The first electron miniband of a nonpolar GaN/AlGaN superlattice with six layers in 9 nm

At zero in-plane momentum, an electron's envelope u(z) has H = −(d/dz) p (d/dz) + V, with p = (38.1/m) meV nm² for a relative mass m. These model layers repeat without end:

layer | material | d (nm) | V (meV) | m
1 | Al0.25Ga0.75N | 1.2 | 400 | 0.23
2 | GaN | 1.5 | 0 | 0.2
3 | Al0.25Ga0.75N | 1 | 400 | 0.23
4 | GaN | 2.5 | 0 | 0.2
5 | Al0.5Ga0.5N | 0.8 | 850 | 0.26
6 | GaN | 2 | 0 | 0.2

Enclose miniband 1 for all Bloch vectors, in meV.

All bounds are rounded outwards (lower ones down, upper ones up). Widths, gaps and percentages come from the printed bounds.

A free (Neumann) cut lets u jump, so it can only lower the levels. A hard (Dirichlet) one forces u = 0, and can only raise them. Neither leaves any dependence on the Bloch vector. Cutting all six interfaces leaves boxes with levels V + p(jπ/d)², from j = 0 if free and j = 1 if hard. Here p ≈ 165.652, 190.50, 165.652, 190.50, 146.54, 190.50 and pπ²/d² ≈ 1135.4, 835.63, 1634.9, 300.83, 2259.8, 470.04. Rounded outwards, the free levels start 0, 0 and the hard ones 301, 471.

Cutting through the middles of layers 1, 3 and 5 leaves three wells.

between layers | lowest free levels ≥ | lowest hard levels ≤
1 and 3 | 140.7 | 295.8
3 and 5 | 99.5, 404.1 | 164.5, 660.7
5 and 1 | 132.7 | 217.4

Sorted, these put miniband 1 in [99.5, 164.5] and miniband 2 above 132.7, which doesn't separate them.

Each level is certified by a count. A layer's solution with end values u and w gives ⟨H − E⟩ = a(u² + w²) − 2buw, where q = √(|E − V|/p), a = pq cot qd and b = pq/sin qd (hyperbolic if E < V). Adding these forms gives an exact Schur complement, a cyclic matrix in which neighbouring interfaces couple by −b (the last by +b if u is antiperiodic). So the levels below E number Σ ⌊qd/π⌋, over layers with E > V, plus that matrix's negative pivots (Wittrick–Williams).

By Floquet theory the bottom of miniband 1 is the first periodic level. At E = 114.6, with p and q unrounded in the later columns:

layer | E − V | q | qd | a | b
1 | −285.4 | 1.3126 | 1.575 | 236.90 | 94.04
2 | 114.6 | 0.7756 | 1.163 | 63.76 | 160.92
3 | −285.4 | 1.3126 | 1.313 | 251.39 | 126.17
4 | 114.6 | 0.7756 | 1.939 | −57.01 | 158.37
5 | −735.4 | 2.2402 | 1.792 | 347.02 | 112.50
6 | 114.6 | 0.7756 | 1.551 | 2.89 | 147.78

From the interface before layer 1, the diagonal is 239.79, 300.66, 315.15, 194.38, 290.01, 349.91 and the corner entry −147.78. These rounded entries have pivots 240, 264, 217, 121, 82.8, 2.0, of the same signs as the exact ones, so the count is 0 + 0 = 0 and the bottom is above 114.6.

The top of miniband 1 is the first antiperiodic level. At E = 119.7:

layer | E − V | q | qd | a | b
1 | −280.3 | 1.3008 | 1.561 | 235.350 | 94.644
2 | 119.7 | 0.7927 | 1.189 | 60.624 | 162.721
3 | −280.3 | 1.3008 | 1.301 | 249.999 | 126.756
4 | 119.7 | 0.7927 | 1.982 | −65.796 | 164.718
5 | −730.3 | 2.2324 | 1.786 | 346.053 | 112.854
6 | 119.7 | 0.7927 | 1.585 | −2.200 | 151.022

From the interface before layer 1, the diagonal is 233.150, 295.974, 310.623, 184.203, 280.257, 343.853 and the corner entry 151.022. These rounded entries have pivots 233, 258, 208, 107, 26.4, −2.2, of the same signs as the exact ones, so the count is 0 + 1 = 1 and the top is below 119.7.

Bisecting on the same count gives the levels for each choice of cut:

cut at | bottom ≥ | top ≤ | excess over the last row's width | time
every interface | 0 | 301 | 5884% | –
every barrier | 99.5 | 164.5 | 1192% | 0.2 s
middle of layer 1 only | 114.58 | 120.07 | 9.1% | 81 ms on average
middle of layer 2 only | 111.7 | 125.0 | 164% | –
middle of layer 3 only | 105.9 | 141.0 | 598% | –
middle of layer 4 only | 104.0 | 152.6 | 866% | –
middle of layer 5 only | 110.8 | 127.4 | 230% | –
middle of layer 6 only | 114.54 | 120.15 | 12% | –
no cut | 114.65 | 119.68 | – | 48 ms

The free cut in layer 3 loses about 8.8 at the bottom. Adding γu² just after it and subtracting γu² just before it changes nothing in the uncut crystal, but makes the bound 111.50 at γ = 40, 114.65 at γ = 80 and 64.17 at γ = 160 meV nm. These γ are chosen from the uncut crystal's edge state, as about half, once and twice its p(du/dz)/u ≈ 80.1 there.

With no cut, the bottom is also at most 114.66 and the top at least 119.67, so the width lies in [5.01, 5.03]. Miniband 2 starts in [152.82, 152.83], so the gap above lies in [33.14, 33.16].